A dilute two-dimensional Bose gas with a hard core and three repulsive steps

Spinless bosons fill the plane, with ħ = mass = 1 and a pair potential v(r) that is infinite for r < 0.3, 25 up to r = 0.5, 16 up to r = 0.8, 4 up to r = 1 and 0 beyond. We bound the ground-state energy per particle, e, in the thermodynamic limit, at the densities n = 0.00001, n = 10⁻⁹, n = 5×10⁻¹⁸ and n = 2×10⁻⁵¹.

Bounds on e are rounded outwards (lower ones down, upper ones up), and the gaps between them come from the printed numbers. Each k² is rounded down.

Solve ∇²f = vf outwards, with I₀(κr) and K₀(κr), κ = √v: κ = 5 gives f′/f = 5.491 at r = 0.5, κ = 4 gives f′/f = 3.497 at r = 0.8 and κ = 2 gives f′/f = 2.203 at r = 1. Matching ln(r/a) gives the scattering length a = exp(−1/2.203) = 0.6351. Energies marked * are in units of the dilute limit, 2πn/|ln na²|.

Dyson's lemma. If −∇²f + vf = k²f has f > 0 and f′ ≥ 0 up to R, then integrating along rays in the other particles' Voronoi cells gives H ≥ k²X/2, where X counts the particles with a neighbour within R. The others form a packing, so their share is at most 2/(√3 nR²) (Thue), and e ≥ k²(1 − share)/2.

From above, take such an f with f′(b) just above 0, scaled to 1 from b on. Its product over pairs has e = (n/2)∫g(v − ½∇²ln f) (Jackson–Feenberg). The bracket is nonnegative, and as f ≤ 1 the pair distribution obeys g ≤ f²/(1 − h)², with h = n∫(1 − f²). So e ≤ e₂/(1 − h)², where e₂ = (n/2)∫(f′² + vf²).

Quantity | n = 0.00001 | n = 10⁻⁹ | n = 5×10⁻¹⁸ | n = 2×10⁻⁵¹
na² | 4.03×10⁻⁶ | 4.03×10⁻¹⁰ | 2.02×10⁻¹⁸ | 8.07×10⁻⁵²
R | 470 | 47000 | 6.7×10⁸ | 3.4×10²⁵
k² | 0.00000153 | 8.64×10⁻¹¹ | 2.22×10⁻¹⁹ | 2.95×10⁻⁵³
packed share | 0.523 | 0.523 | 0.5145 | 0.499
e* ≥ | 0.0721 | 0.0709 | 0.0698 | 0.0691
b | 150 | 15000 | 2×10⁸ | 8×10²⁴
h | 0.06704 | 0.0359 | 0.0163 | 0.00350
e₂* | 1.18443 | 1.0997 | 1.0541 | 1.02215
e* ≤ | 1.3608 | 1.1832 | 1.0894 | 1.0294

Cells (Lieb–Yngvason). In Neumann cells of side ℓ, keep a share η of the kinetic energy, with gap Δ = ηπ²/(2ℓ²), and turn the rest into UX, with U = (1 − η)k²/2. In the constant state |0⟩ of p particles, let q be the chance that a pair is within R, and q₀ ≤ 1 its value without walls. Then ⟨X⟩ ≥ x = p(q/q₀)(1 − (1 − q₀)^(p−1)), and counting pairs gives ⟨X²⟩/⟨X⟩ ≤ w = min(p, p(p − 1)q[2 + (p − 2)(4q₀ + (p − 3)q)]/x). Since X ≥ X|0⟩⟨0|X/⟨X⟩, the cell's energy Eₚ is at least the smaller root of E² − (Δ + Uw)E + ΔUx, and E₁ = 0. If Eₚ ≥ μp − c up to a p at which Eₚ ≥ μp, superadditivity extends that to all p, and e ≥ μ − c/(nℓ²). The tables show a few p, and their x, w and Eₚ* use unrounded inputs.

n = 0.00001: ℓ = 440, R = 140, k² = 0.0000218 and η = 0.61 give Δ* = 3.07, U* = 0.840 and q = 0.2373. Take μ* = 0.2491.
p | 2 | 3 | 5
x | 0.4746 | 1.197 | 2.923
w | 2.000 | 3.000 | 5.000
Eₚ* | 0.2736 | 0.6219 | 1.254
Eₚ* − μ*p | −0.2246 | −0.1254 | 0.0085
The worst of all p ≤ 5 is p = 1, so e* ≥ 0.2491 − 0.2491/1.936, which certifies 0.120.

n = 10⁻⁹: ℓ = 47000, R = 15000, k² = 9.52×10⁻¹⁰ and η = 0.51 give Δ* = 3.92, U* = 0.803 and q = 0.2385. Take μ* = 0.2854.
p | 2 | 4 | 6
x | 0.4770 | 2.044 | 3.822
w | 2.000 | 4.000 | 6.000
Eₚ* | 0.2866 | 1.060 | 1.713
Eₚ* − μ*p | −0.2842 | −0.0816 | 0.0006
The worst of all p ≤ 6 is p = 1, so e* ≥ 0.2854 − 0.2854/2.209, which certifies 0.156.

n = 5×10⁻¹⁸: ℓ = 6.6×10⁸, R = 2.2×10⁸, k² = 2.18×10⁻¹⁸ and η = 0.35 give Δ* = 5.14, U* = 0.919 and q = 0.2565. Take μ* = 0.3606.
p | 2 | 4 | 6
x | 0.5129 | 2.128 | 3.893
w | 2.000 | 4.000 | 6.000
Eₚ* | 0.3665 | 1.346 | 2.167
Eₚ* − μ*p | −0.3547 | −0.0964 | 0.0034
The worst of all p ≤ 6 is p = 1, so e* ≥ 0.3606 − 0.3606/2.178, which certifies 0.195.

n = 2×10⁻⁵¹: ℓ = 3.7×10²⁵, R = 9.2×10²⁴, k² = 4.13×10⁻⁵² and η = 0.33 give Δ* = 11.1, U* = 1.30 and q = 0.1551. Take μ* = 0.5233.
p | 2 | 3 | 6 | 9
x | 0.3103 | 0.8405 | 3.165 | 5.912
w | 2.000 | 3.000 | 6.000 | 9.000
Eₚ* | 0.3342 | 0.8558 | 2.841 | 4.717
Eₚ* − μ*p | −0.7124 | −0.7141 | −0.2988 | 0.0073
The worst of all p ≤ 9 is p = 3, so e* ≥ 0.5233 − 0.7141/2.738, which certifies 0.262.

Result | n = 0.00001 | n = 10⁻⁹ | n = 5×10⁻¹⁸ | n = 2×10⁻⁵¹
e* ≥, cells reoptimized for Temple's Ux(Δ − Uw)/(Δ − Ux) | 0.0849 | 0.120 | 0.169 | 0.239
best gap/upper bound | 91% | 87% | 82% | 75%